Quantum free energy of a crystal with the Lieb structure at T = 1/4

An infinite planar crystal has lattice vectors (2, 0) and (0, 2), with A of mass 1 at (0, 0) and B of mass 3 at (1, 0), (0, 1). Each pair along a unit vector n has energy ½κ(n·(u − u′))² in its in-plane displacements, with κ = 6 at distance 1 and κ = 1 at distance √2. With ħ and Boltzmann's constant 1, bound W, the excess of the quantum over the classical free energy per mode.

Bounds are rounded outwards (lower ones down, upper ones up), and the gaps between them come from the printed numbers.

W is the mean of g = T ln(sinh y/y), y = 2√x, over the eigenvalues x = ω² of D, the matrix of force constants with each row divided by the mass of its site. As a sum of T ln(1 + x/ν²) over Matsubara frequencies ν, g(x) has derivatives of alternating sign. Since (a − b)² ≤ 2a² + 2b² for each spring, x is at most twice the highest ω² of one atom with the rest clamped, so x ≤ 24.

Site A has four springs of 6 to mass 3, so its own block of D has eigenvalues 12, 12 and it adds to tr D² 2×12² + 4×12 = 336.
Each of the two sites B has two springs of 6 to mass 1 and four springs of 1 to mass 3, so its own block of D has eigenvalues 2/3, 14/3 and it adds to tr D² (2/3)² + (14/3)² + 2×12 + 4×1/9 = 140/3.

For k = 0, 1, …, the moments mₖ = ⟨xᵏ⟩ begin 1, 52/9, 644/9, 81904/81, 3586412/243, 53087024/243, 2379412264/729. The means of (24 − x)xᵏ begin 164/9, 604/9, 57200/81, 2310676/243, 32986864/243, 1442853464/729.

A Gauss, Radau or Lobatto rule replaces the spectrum by a few weighted nodes with the same moments up to order K, fixing none, one or both ends of x's range as nodes. The others are the roots of a polynomial that is orthogonal under the weight which vanishes at those ends. The rule integrates a Hermite interpolant of g, whose remainder has one sign, so rules with a node at 0 give lower bounds and the others upper bounds.
K = 1: Lobatto gives (41/54) g(0) + (13/54) g(24), so W ≥ 0.410.
   Gauss gives g(52/9), so W ≤ 0.637.
K = 2: Radau gives (773/1449) g(0) + (676/1449) g(161/13), so W ≥ 0.512.
   Radau gives 0.8969 g(151/41) + (773/7497) g(24) ≈ 0.404 + 0.176, so W ≤ 0.580.
K = 3: Lobatto gives 0.493513 g(0) + 0.473224 g(10.522) + 0.0332628 g(24) ≈ 0 + 0.464 + 0.057, so W ≥ 0.521.
   Gauss, from the roots of 6957x² − 108936x + 131596, gives 0.6576 g(1.319) + 0.3424 g(14.34) ≈ 0.125 + 0.416, so W ≤ 0.541.
K = 4: Radau, from the roots of 296091x² − 5297793x + 13792673, gives 0.3168 g(0) + 0.37044 g(3.1624) + 0.312715 g(14.7300) ≈ 0 + 0.14761 + 0.38657, so W ≥ 0.5341.
   Radau, from the roots of 3429819x² − 51619587x + 57194057, gives 0.64264 g(1.2044) + 0.35185 g(13.846) + 0.005505 g(24) ≈ 0.1130 + 0.4171 + 0.0094, so W ≤ 0.5395.

Gaps are relative to the last row's midpoint, W ≈ 0.537, and some odd K are skipped.
K | W ≥ | W ≤ | gap/W
5 | 0.5351 | 0.5375 | 0.45%
6 | 0.53612 | 0.53709 | 0.18%
7 | 0.53624 | 0.53665 | 0.076%
8 | 0.53652 | 0.53663 | 0.020%
10 | 0.536549 | 0.536572 | 0.0043%
12 | 0.5365575 | 0.5365602 | 0.00050%
14 | 0.53655830 | 0.53655887 | 0.00011%
15 | 0.53655838 | 0.53655865 | 5.0×10⁻⁵%
These rules and 18 exact moments took 0.2 s. The Wigner–Kirkwood series begins with about 0.9630 − 1.590 + 5.707 − 24.99 ≈ −19.91, with growing terms. Over a range of T, K = 8 gives:
T | W ≥ | W ≤
1 | 0.220290 | 0.220291
1/2 | 0.370484 | 0.370485
1/4 | 0.53652 | 0.53663
1/8 | 0.6835 | 0.6853
1/16 | 0.7938 | 0.8004

Doubling the mass of every B changes the moments to 1, 44/9, 521/9, 60944/81, 9629051/972, …, and K = 15 then gives 0.45633578 ≤ W′ ≤ 0.45633581. The reduced isotopic partition-function ratio r per B has ln r = 3(W − W′)/T, so 0.9626708 ≤ ln r ≤ 0.9626745, where Bigeleisen and Mayer's first-order formula gives 1.78.